A moment hierarchy for Ni₁₈ as a ring of 9 with a dangling site on each vertex

All 18 sites are Ni²⁺ (s = 1). H = Σ J Sᵢ·Sⱼ over 18 bonds (model values, cm⁻¹):
J = 10 on 1–2, 1–9, 2–3, 3–4, 4–5, 5–6, 6–7, 7–8, 8–9
J = 8 on 1–10, 2–11, 3–12, 4–13, 5–14, 6–15, 7–16, 8–17, 9–18
It has 3.9×10⁸ states and 18 site symmetries. Enclose its ground-state energy E₀.

Bounds are rounded outwards (lower ones down, upper ones up). Gaps and percentages come from the printed bounds.

Luttinger–Tisza. As a matrix, J + diag(μ) ⪰ 0 for μ = 26.8 on {1…9} and 8 on {10…18}. Then H + ½Σ μSᵢ² is a sum of squares, and E₀ ≥ −½Σ μ s(s+1) = −½(9×26.8×2 + 9×8×2) ≥ −313.20. With s² instead, unentangled states have ⟨H⟩ ≥ −156.60.

Or split H into solvable pieces and their symmetry images, and add up the minima. S(A) sums the spins on the sites A:
  2 S₁·S(2,9,10) ≥ −2×1×(3 + 1) = −8 [9 images]
  3 S₁·S(2,10) ≥ −3×1×(2 + 1) = −9 [18 images]
Pairs in several pieces get their full J: 2×3 + 2×2 = 10 on 1–2; 2×3 + 2 = 8 on 1–10 (and pairs equivalent by symmetry). So E₀ ≥ −9×8 − 18×9 = −234. Luttinger–Tisza's optimum would make 2 S₁·S(2,9,10) ≈ −11.5, below its minimum.

Singlets on 1–10, 2–11, 3–12, 4–13, 5–14, 6–15, 7–16, 8–17, 9–18 give E₀ ≤ −9×16 = −144.

Matrix-product states of spin 0 keeping 10, 30, 100 and 300 multiplets (7 s) certify E₀ ≤ −205.24, −206.14, −206.17 and −206.17. From below, minimize ⟨H⟩ over moments that obey ⟨O†O⟩ ≥ 0 for O in a growing span of operators, and two commutator conditions that any ground state meets. Quadratics are Sᵢ·Sⱼ, Sᵢ×Sⱼ and the symmetric traceless tensors SᵢᵃSⱼᵇ (also with i = j). Gaps are relative to the best trial energy, −206.17:
  the identity and the 18 spins, which is Luttinger–Tisza with the best μ (13 moments, <0.1 s): E₀ ≥ −313.15, gap 52%
  + quadratics on the 18 bonds (77 moments, <0.1 s): E₀ ≥ −213.04, gap 3.3%
  + quadratics on 45 pairs within distance 2 (220 moments, 0.2 s): E₀ ≥ −210.16, gap 1.9%
  + quadratics on all 153 pairs (726 moments, 3 s): E₀ ≥ −208.96, gap 1.4%
  + ⟨[H, Sᵢ·Sⱼ×Sₖ]⟩ = 0 (726 moments, 3 s): E₀ ≥ −208.85, gap 1.3%
  + ⟨[O†, [H, O]]⟩ ≥ 0 (726 moments, 6 s): E₀ ≥ −208.50, gap 1.1%
  + Sᵢ(Sⱼ·Sₖ) and Sᵢ·Sⱼ×Sₖ on connected sites (1131 moments, 8 s): E₀ ≥ −207.05, gap 0.43%
So −11.503 ≤ E₀/18 ≤ −11.453. Entanglement gains at least −156.6 + 206.17 = 49.57 cm⁻¹, and the enclosure's width, 0.88, is 1.8% of that.

The quadratics gain 104.19 in reaching −208.96. That bound falls to −215.97 (7% of the gain lost) without Sᵢ·Sⱼ, falls to −249.13 (39% of the gain lost) without Sᵢ×Sⱼ and barely changes without the tensors.

Uncertified mean ⟨Sᵢ·Sⱼ⟩ in the last relaxation (trial state in brackets), for 117 of the 153 pairs:
  distance 1: −1.086 (−1.076) on 9 pairs like 1–2, −1.518 (−1.519) on 9 pairs like 1–10
  distance 2: 0.577 (0.563) on 9 pairs like 1–3, 0.861 (0.854) on 18 pairs like 1–11
  distance 3: −0.331 (−0.317) on 9 pairs like 1–4, −0.606 (−0.594) on 18 pairs like 1–12, −1.064 (−1.055) on 9 pairs like 10–11
  distance 4: 0.107 (0.102) on 9 pairs like 1–5
  distance 5: −0.117 (−0.113) on 18 pairs like 1–14
  distance 6: 0.127 (0.122) on 9 pairs like 10–14
The pieces' gap of 13% arises as the trial state's unrounded correlations give 2 S₁·S(2,9,10) ≈ −7.34 against −8 and 3 S₁·S(2,10) ≈ −7.8 against −9.

With ⟨H⟩ at most the trial energy, quadratics and commutators certify that in any ground state ⟨Sᵢ·Sⱼ⟩, averaged over the 9 pairs like 1–2, is in [−1.158, −1.01], below the unentangled limit −1. Likewise S(S+1) ≤ 6.4, so the total spin is at most 2.